Order of two Bloch levels at Y in an orthorhombic lattice with space group Pcca

A particle in the infinite continuum has H = −∇² + V, with

V = 0.3 C₁ + 0.3 C₂ + 0.2 C₃
C₁ = cos y
C₂ = sin 2x sin y cos z
C₃ = sin x sin 2z

The coordinates are the phases bᵢ·r of the cell's reciprocal basis, so ∇² = ∂x² + 0.75∂y² + 1.25∂z², with energies in units of ħ²b₁²/2m. Reciprocal vectors G = (h, j, l) have integer entries, and |G|² = h² + 0.75j² + 1.25l².

At Bloch vector k = (0, 1/2, 0), sector A is even under (x, y, z) → (−x + π, y, z + π) and (x + π, y, −z), and odd under (x, −y, z + π). Sector B is even under (−x + π, y, z + π), (x + π, y, −z) and (−x + π, −y, z). Bound their lowest levels, E_A and E_B, and Δ = E_B − E_A.

Bounds are rounded outwards (lower ones down, upper ones up). Percentages and bounds on Δ come from the printed numbers.

Term by term V ≥ −(0.3×1 + 0.3×1 + 0.2×1) = −0.8, and subdividing the cell proves V ≥ v = −0.533.

Sector A has symmetrized waves of kinetic energy 0.1875, 1.6875, 2.4375, …, of which eight are needed.

function | kinetic energy t | mean square
f₁ = sin(y/2) | 0.1875 | 1/2
f₂ = sin(3y/2) | 1.6875 | 1/2
f₃ = sin(5y/2) | 4.6875 | 1/2
f₄ = sin 2x cos(y/2) cos z | 5.4375 | 1/8
f₅ = sin x sin(y/2) sin 2z | 6.1875 | 1/8
f₆ = sin 2x cos(3y/2) cos z | 6.9375 | 1/8
f₇ = sin x sin(3y/2) sin 2z | 7.6875 | 1/8
f₈ = sin 2x cos(5y/2) cos z | 9.9375 | 1/8

C₁f₁ = −(1/2) f₁ + (1/2) f₂
C₂f₁ = (1/2) f₄ − (1/2) f₆
C₃f₁ = f₅
Vf₁ = −0.15 f₁ + 0.15 f₂ + 0.15 f₄ + 0.2 f₅ − 0.15 f₆
C₁f₂ = (1/2) f₁ + (1/2) f₃
C₂f₂ = (1/2) f₄ − (1/2) f₈
C₃f₂ = f₇
Vf₂ = 0.15 f₁ + 0.15 f₃ + 0.15 f₄ + 0.2 f₇ − 0.15 f₈

So f₁ has energy θ = 0.1875 − 0.15 = 0.0375, and squared couplings (after normalization) w₂ = 0.15² = 0.0225, w₄ = 0.15²/4 = 0.005625, w₅ = 0.2²/4 = 0.01 and w₆ = 0.15²/4 = 0.005625. Orthogonal to f₁ and f₂, H ≥ t + v ≥ 2.4375 − 0.533 = 1.9045. So E = 0.0203 is a lower bound if the Schur complement of H − E on f₁ and f₂ is nonnegative. Each other function lowers that by at most the product of its couplings over t + v − E, which leaves 1/2 × [[a, b], [b, c]], with
a = 0.0172 − 0.005625/4.8842 − 0.01/5.6342 − 0.005625/6.3842 ≥ 0.01339
c = 1.6672 − 0.0225/4.1342 − 0.005625/4.8842 − 0.01/7.1342 − 0.005625/9.3842 ≥ 1.6586
|b| = |0.15 − 0.005625/4.8842| ≤ 0.14885
As a > 0 and ac ≥ b², E_A ≥ 0.0203. From above, f₁ + u f₂ has energy (0.0375 + 0.3 u + 1.6875 u²)/(1 + u²), and u = −0.09 gives E_A ≤ 0.0240.

Sector B starts at t = 0.1875, 1.6875, 2.4375, …, of which eight are needed.

function | t | mean square
g₁ = cos(y/2) | 0.1875 | 1/2
g₂ = cos(3y/2) | 1.6875 | 1/2
g₃ = cos(5y/2) | 4.6875 | 1/2
g₄ = sin 2x sin(y/2) cos z | 5.4375 | 1/8
g₅ = sin x cos(y/2) sin 2z | 6.1875 | 1/8
g₆ = sin 2x sin(3y/2) cos z | 6.9375 | 1/8
g₇ = sin x cos(3y/2) sin 2z | 7.6875 | 1/8
g₈ = sin 2x sin(5y/2) cos z | 9.9375 | 1/8

C₁g₁ = (1/2) g₁ + (1/2) g₂
C₂g₁ = (1/2) g₄ + (1/2) g₆
C₃g₁ = g₅
Vg₁ = 0.15 g₁ + 0.15 g₂ + 0.15 g₄ + 0.2 g₅ + 0.15 g₆
C₁g₂ = (1/2) g₁ + (1/2) g₃
C₂g₂ = −(1/2) g₄ + (1/2) g₈
C₃g₂ = g₇
Vg₂ = 0.15 g₁ + 0.15 g₃ − 0.15 g₄ + 0.2 g₇ + 0.15 g₈

Here θ = 0.1875 + 0.15 = 0.3375, and w₂ = 0.15² = 0.0225, w₄ = 0.15²/4 = 0.005625, w₅ = 0.2²/4 = 0.01 and w₆ = 0.15²/4 = 0.005625. Keeping g₁ and g₂, with E = 0.3166 below 2.4375 − 0.533:
a = 0.0209 − 0.005625/4.5879 − 0.01/5.3379 − 0.005625/6.0879 ≥ 0.01687
c = 1.3709 − 0.0225/3.8379 − 0.005625/4.5879 − 0.01/6.8379 − 0.005625/9.0879 ≥ 1.36172
|b| = |0.15 + 0.005625/4.5879| ≤ 0.15123
As a > 0 and ac ≥ b², E_B ≥ 0.3166. From above, g₁ + u g₂ has energy (0.3375 + 0.3 u + 1.6875 u²)/(1 + u²), and u = −0.11 gives E_B ≤ 0.3211.

So far 0.2926 ≤ Δ ≤ 0.3008, which already puts A lower. Now let P project on a sector's n functions of least kinetic energy, listed above or not. Ritz's upper bound ignores the rest. Schur's lower bound keeps the couplings to them, but lowers V to −0.533 among them. Aronszajn's lowers W = V + 0.533 ≥ 0 to WP(PWP)⁻¹PW, and also bounds the second level, which Temple's inequality needs.

sector | n | Ritz (upper) | Schur | Aronszajn | Temple | (upper − best lower)/splitting | time
A | 1 | 0.038 | 0.013 | 0.015 | 0.000 | 7.8% | 4 ms
A | 3 | 0.0240 | 0.0203 | 0.0203 | 0.0116 | 1.2% | 4 ms
A | 7 | 0.0240 | 0.0203 | 0.0203 | 0.0117 | 1.2% | 4 ms
A | 17 | 0.0205957 | 0.0205872 | 0.0205873 | 0.0205451 | 0.0028% | 5 ms
A | 39 | 0.02058802 | 0.02058768 | 0.02058768 | 0.02058396 | 0.00011% | 8 ms
B | 1 | 0.338 | 0.306 | 0.308 | 0.287 | 10% | 4 ms
B | 3 | 0.3211 | 0.3166 | 0.3167 | 0.3044 | 1.5% | 4 ms
B | 7 | 0.3210 | 0.3166 | 0.3167 | 0.3046 | 1.5% | 4 ms
B | 17 | 0.317148 | 0.317135 | 0.317135 | 0.317062 | 0.0044% | 5 ms
B | 39 | 0.31713615 | 0.31713571 | 0.31713571 | 0.31712992 | 0.00015% | 8 ms

Hence 0.29654769 ≤ Δ ≤ 0.29654847, and A is lower. Among all the levels at this k (uncertified), E_A is band 1 and E_B is band 2.

First-order perturbation theory gives Δ = 0.3. Second order gives 0.0375 − 0.0225/1.5 − 0.005625/5.25 − 0.01/6 − 0.005625/6.75 ≈ 0.018929 for A, which is provably too low, by about 0.56% of |Δ|. For B it gives 0.3375 − 0.0225/1.5 − 0.005625/5.25 − 0.01/6 − 0.005625/6.75 ≈ 0.318929, which is provably too high, by about 0.60% of |Δ|.

Against E_B ≈ 0.317136, at n = 7 the Ritz value, 0.320973, is 0.003837 too high and the Schur bound, 0.316693, is 0.000443 too low. The omitted part of the state has mean kinetic energy 6.0 and mean potential 0.06 (uncertified), where the bound assumes −0.533. Giving every omitted function the least of their kinetic energies, 5.4375, makes the Schur bound 0.316078, which multiplies its error by 2.4. Using the floor −0.8 instead makes the Schur bound 0.316461, which multiplies its error by 1.5.